A particle in an octomino

· · A B C D
E F G · · ·
H · · · · ·

A to H are unit squares. Bound the lowest eigenvalue λ of the continuum −∇² in the lettered region, with ψ = 0 on its walls. Then bound the probabilities of some well-occupied squares.

Bounds, including those on probabilities, are rounded outwards (lower ones down, upper ones up). Gaps and the probabilities' ranges come from the printed bounds.

Enlarging the region lowers λ, so the enclosing 6×3 box gives λ ≥ π²(1/36 + 1/9) ≥ 1.370. Rounding it into a disc of the same area 8 also lowers it (Faber–Krahn), so λ ≥ 2.4048²π/8 ≥ 2.271. Along a wall-to-wall chord of length ℓ, the kinetic energy is at least π²/ℓ² per unit probability. Summed over the axis-parallel chords through a point, 1/ℓ² is 1/16 + 1/4 = 5/16 in A; 1/9 + 1/4 = 13/36 in E and G; 1/16 + 1 = 17/16 in B, C and D; 1/9 + 1 = 10/9 in F; 1/4 + 1 = 5/4 in H. So λ ≥ 5π²/16 ≥ 3.084.

The inscribed 4×1 rectangle ABCD gives λ ≤ 17π²/16 ≤ 10.49. A better trial state mixes the normalized ground states of four rectangles, each extended by zero: u₁ on ABCD (4×1, level 10.49), u₂ on EFG (3×1, level 10.97), u₃ on AG (1×2, level 12.34) and u₄ on EH (1×2, level 12.34). Where they overlap, (∫uᵢuⱼ, ∫∇uᵢ·∇uⱼ) is (0.144, 0.445) for u₁u₃; (0.214, 0.767) for u₂u₃ and u₂u₄. These are rounded to the safe side, and ψ = 6u₁ + 10u₂ + 7u₃ + 5u₄ has ∫ψ² ≥ 273.456 and ∫|∇ψ|² ≤ 2609.26, so λ ≤ 9.542.

Hersch's method gives each shared edge its own number p, and adds p∫ψ² over that edge to the energy on one side and −p∫ψ² on the other, which changes nothing in total. Each square then separates into intervals with these Robin coefficients at their ends (∞ at walls), and λ is at least the lowest square's level. The table gives each interval's two coefficients and its ground state, with rounded constants and coordinates measured within the square, and adds up the exact levels, each rounded down.

square | x ends: ground state | y ends: ground state | level ≥
A | (∞, 1.6): sin(2.20x) | (0, ∞): cos(πy/2) | 4.83 + 2.46 = 7.29
B | (−1.6, 1.6): exp(−1.6x) | (∞, ∞): sin(πy) | −2.56 + 9.86 = 7.30
C | (−1.6, 1.7): sinh(1.60(1−x) + 1.7) | (∞, ∞): sin(πy) | −2.55 + 9.86 = 7.31
D | (−1.7, ∞): sinh(1.55(1−x)) | (∞, ∞): sin(πy) | −2.42 + 9.86 = 7.44
E | (∞, −0.1): sin(1.50x) | (1.7, ∞): sin(2.22(1−y)) | 2.26 + 4.94 = 7.20
F | (0.1, −1.5): cosh(1.61x + 0.062) | (∞, ∞): sin(πy) | −2.60 + 9.86 = 7.26
G | (1.5, ∞): sin(2.17(1−x)) | (∞, 0): sin(πy/2) | 4.72 + 2.46 = 7.18
H | (∞, ∞): sin(πx) | (∞, −1.7): sinh(1.55y) | 9.86 − 2.42 = 7.44

Hence λ ≥ 7.18, set by G. Subdividing tightens this. Each row below uses the optimal p on its grid for the lower bound, and Rayleigh–Ritz with piecewise biquadratic functions for the upper one. Graded parts grow as 1:3:5:… from both ends.

parts per side | numbers p | functions | lower | upper | gap/upper | time
1 | 7 | 15 | 7.26 | 8.73 | 17% | 4 ms
2 equal | 46 | 93 | 7.77 | 8.58 | 9.4% | 10 ms
4 equal | 220 | 441 | 8.13 | 8.51 | 4.5% | 20 ms
8 equal | 952 | 1905 | 8.31 | 8.48 | 2.0% | 80 ms
8 graded | 952 | 1905 | 8.383 | 8.466 | 0.98% | 0.2 s
16 graded | 3952 | 7905 | 8.439 | 8.464 | 0.30% | 0.4 s

The certificate's 7.18 closes 76% of the gap between the chords' 3.084 and the upper bound 8.464.

Add a potential ±v where the ground state has probability P. As a trial state it gives λ(±v) ≤ λ ± vP, so with λ ≤ 8.464, Hersch's lower bounds on λ(+v) and λ(−v) confine P.

place | v | λ(+v) ≥ | λ(−v) ≥ | proved range of P | best trial state
G | 1 | 8.741 | 8.027 | 27.7% to 43.7% | 35.6%
A | 1 | 8.709 | 8.039 | 24.5% to 42.5% | 33.5%
F | 1 | 8.541 | 8.247 | 7.7% to 21.7% | 14.3%
B | 2 | 8.560 | 8.113 | 4.8% to 17.6% | 9.7%